Ising model on the body-centred tetragonal lattice, with J₁, J₂ and Y

The infinite body-centred tetragonal lattice consists of the integer points (x, y, z) with all three coordinates even or all odd, with metric R² = x² + y² + 3z². Each site has a spin σ = ±1, and H = Σ J σᵢσⱼ + Σ Y σᵢσⱼσₖσₗ, counting each pair once, with couplings labelled by symmetry class. Y acts on every image of the tetrahedron (0,0,0), (2,0,0), (0,2,0), (1,1,1) (8 per site).

class | R² | example | pairs per site
1 | 4 | (0,0,0) to (2,0,0) | 2
2 | 5 | (0,0,0) to (1,1,1) | 4

Bound the ground-state energy per site, E₀, for (J₁, J₂, Y) = (4, 3, −1), (4, 1, 1), (3, −3, 1) and (3, 2, 1).

With spatial averages C = ⟨σᵢσⱼ⟩ and U = ⟨σᵢσⱼσₖσₗ⟩, the energy per site is E = 2J₁C₁ + 4J₂C₂ + 8YU. An inequality that holds in every state of a small cluster can be averaged over all the cluster's symmetry images. That makes it a linear constraint on these moments in any configuration, periodic or not. Below, a, b, c, … are the values on a cluster's sites, in order, and brackets give the classes of their pairs. Each step adds a constraint that the last optimum violates, and minimizes E again. The steps were picked from a wider search, with the final certificate known.

For (4, 3, −1), E = 8C₁ + 12C₂ − 8U. Term by term, E ≥ −28 at the moments (C₁, C₂, U) = (−1, −1, 1).
On the triangle a (0,0,0), b (2,0,0), c (1,1,1) [ab in class 1; ac, bc in 2], ⟨(a+b+c)²⟩ = 3 + 2C₁ + 4C₂ ≥ 1, as the sum is odd, so L₁ = 1 + C₁ + 2C₂ ≥ 0. It was −2 at the last optimum; now linear programming gives E ≥ −16 at (−1, 0, 1).
On the tetrahedron a (0,0,0), b (2,0,0), c (0,2,0), d (1,1,1), add these lines, whose means follow the arrows:
  ab + ac → 2C₁
  −(bd + cd) → −2C₂
  −2abcd → −2U
Over 2⁴ states the least sum is −2, so L₂ = 1 + C₁ − C₂ − U ≥ 0. It was −1; now E ≥ −44/3 at (−1/3, −1/3, 1).
On a (0,0,0), b (2,0,0), c (0,2,0), d (2,2,0), e (1,1,1), add:
  ab + ac + bd + cd → 4C₁
  −2(abce + abde + acde + bcde) → −8U
Over 2⁵ states the least sum is −4, so L₃ = 1 + C₁ − 2U ≥ 0. It was −4/3; now E ≥ −12 at (1, −1, 1).
On the sites of L₂, add:
  −(ab + ac) → −2C₁
  bd + cd → 2C₂
  −2abcd → −2U
Over 2⁴ states the least sum is −2, so L₄ = 1 − C₁ + C₂ − U ≥ 0. It was −2; now E ≥ −10 at (0, −1/2, 1/2).
The certificate is E + 10 = (11/2)L₁ + (7/2)L₃ + L₄, in which no term is negative. From above, a search of periodic cells suggests σ = −1 only where 3x − y ≡ 0, 2 mod 8 (4-site cell). Per cell 4 of 8 and 12 of 16 pairs are antiparallel, which matches the optimum, so E₀ = −10.
Relative to the ordering energy (a uniformly random configuration’s energy minus this one’s), 10, the gap went 180%, 60%, 47%, 20%, 0, and dropping one constraint reopens it to 100% (L₁), 47% (L₃) or 20% (L₄). For general couplings the multipliers are (J₁ + 3J₂ + 2Y)/2 on L₁, (J₁ − J₂ − 6Y)/2 on L₃ and J₂ − J₁ − 2Y on L₄. Varying Y alone, the proof holds for −13/2 ≤ Y ≤ −1/2. Below −13/2 the structure is beaten by σ = +1 everywhere, with moments (1, 1, 1). Above −1/2 it is beaten by σ = −1 only where x − y ≡ 0 mod 4 (2-site cell), with moments (−1, 0, 0).

For (4, 1, 1), E = 8C₁ + 4C₂ + 8U. With L₁ to L₄, E ≥ −16 at (−1, 0, −1).
On the sites of L₂, add:
  ab + ac → 2C₁
  bd + cd → 2C₂
  2abcd → 2U
Over 2⁴ states the least sum is −2, so L₅ = 1 + C₁ + C₂ + U ≥ 0. It was −1; now E ≥ −12 at (−1, 1, −1).
On the sites of L₁, (a+b−c)² ≥ 1 gives L₆ = 1 + C₁ − 2C₂ ≥ 0. It was −2; now E ≥ −28/3 at (−1/3, 1/3, −1).
On the sites of L₃, add:
  ab + ac + bd + cd → 4C₁
  2(abce + abde + acde + bcde) → 8U
Over 2⁵ states the least sum is −4, so L₇ = 1 + C₁ + 2U ≥ 0. It was −4/3; now E ≥ −8 at (−1, 0, 0).
The certificate is E + 8 = 2L₁ + 4L₇ + 2(1 + C₁). Take σ = −1 only where x − y ≡ 0 mod 4 (2-site cell). Per cell 4 of 4 and 4 of 8 pairs are antiparallel, which matches the optimum, so E₀ = −8.
Relative to the ordering energy, 8, the gap went 100%, 50%, 17%, 0, and dropping one constraint reopens it to 17% (L₇). Dropping just L₁ costs nothing. As C₂ = (1/2)L₁ − (1/2)(1 + C₁), any configuration within ε of E₀ has −(1/4)ε ≤ C₂ ≤ (1/4)ε.

For (3, −3, 1), E = 6C₁ − 12C₂ + 8U. With L₁ to L₇, E ≥ −14 at (1, 1, −1).
On the sites of L₂, add:
  −(ab + ac) → −2C₁
  −(bd + cd) → −2C₂
  2abcd → 2U
Over 2⁴ states the least sum is −2, so L₈ = 1 − C₁ − C₂ + U ≥ 0. It was −2; now E ≥ −10 at (0, 1/2, −1/2).
The certificate is E + 10 = 5L₆ + 3L₇ + 2L₈. Take σ = −1 only where x − y ≡ 0, 2 mod 8 (4-site cell). Per cell 4 of 8 and 4 of 16 pairs are antiparallel, which matches the optimum, so E₀ = −10.
Relative to the ordering energy, 10, the gap went 40%, 0, and dropping one constraint reopens it to 67% (L₆), 40% (L₇) or 40% (L₈). The simpler choice of σ = −1 only where x − y ≡ 0 mod 4 (2-site cell) has moments (−1, 0, 0), so the certificate's nonzero term is L₈ = 2, and it lies 2·2 = 4 above the lower bound.

For (3, 2, 1), E = 6C₁ + 8C₂ + 8U. With L₁ to L₈, E ≥ −10 at (1, −1, −1).
The certificate is E + 10 = 4L₁ + 2L₇ + 4(1 + U). Take σ = −1 only where x ≡ 0 mod 2 (2-site cell). Per cell 0 of 4 and 8 of 8 pairs are antiparallel, which matches the optimum, so E₀ = −10.
For general couplings the multipliers are 2J₂ on L₁, 2J₁ − 2J₂ on L₇ and 4J₂ + 8Y − 4J₁ on (1 + U). Varying J₂ alone, the proof holds for 1 ≤ J₂ ≤ 3. Below 1 the structure is beaten by σ = −1 only where x − y ≡ 0 mod 4 (2-site cell), with moments (−1, 0, 0).

The searches whose results were kept took 2 s.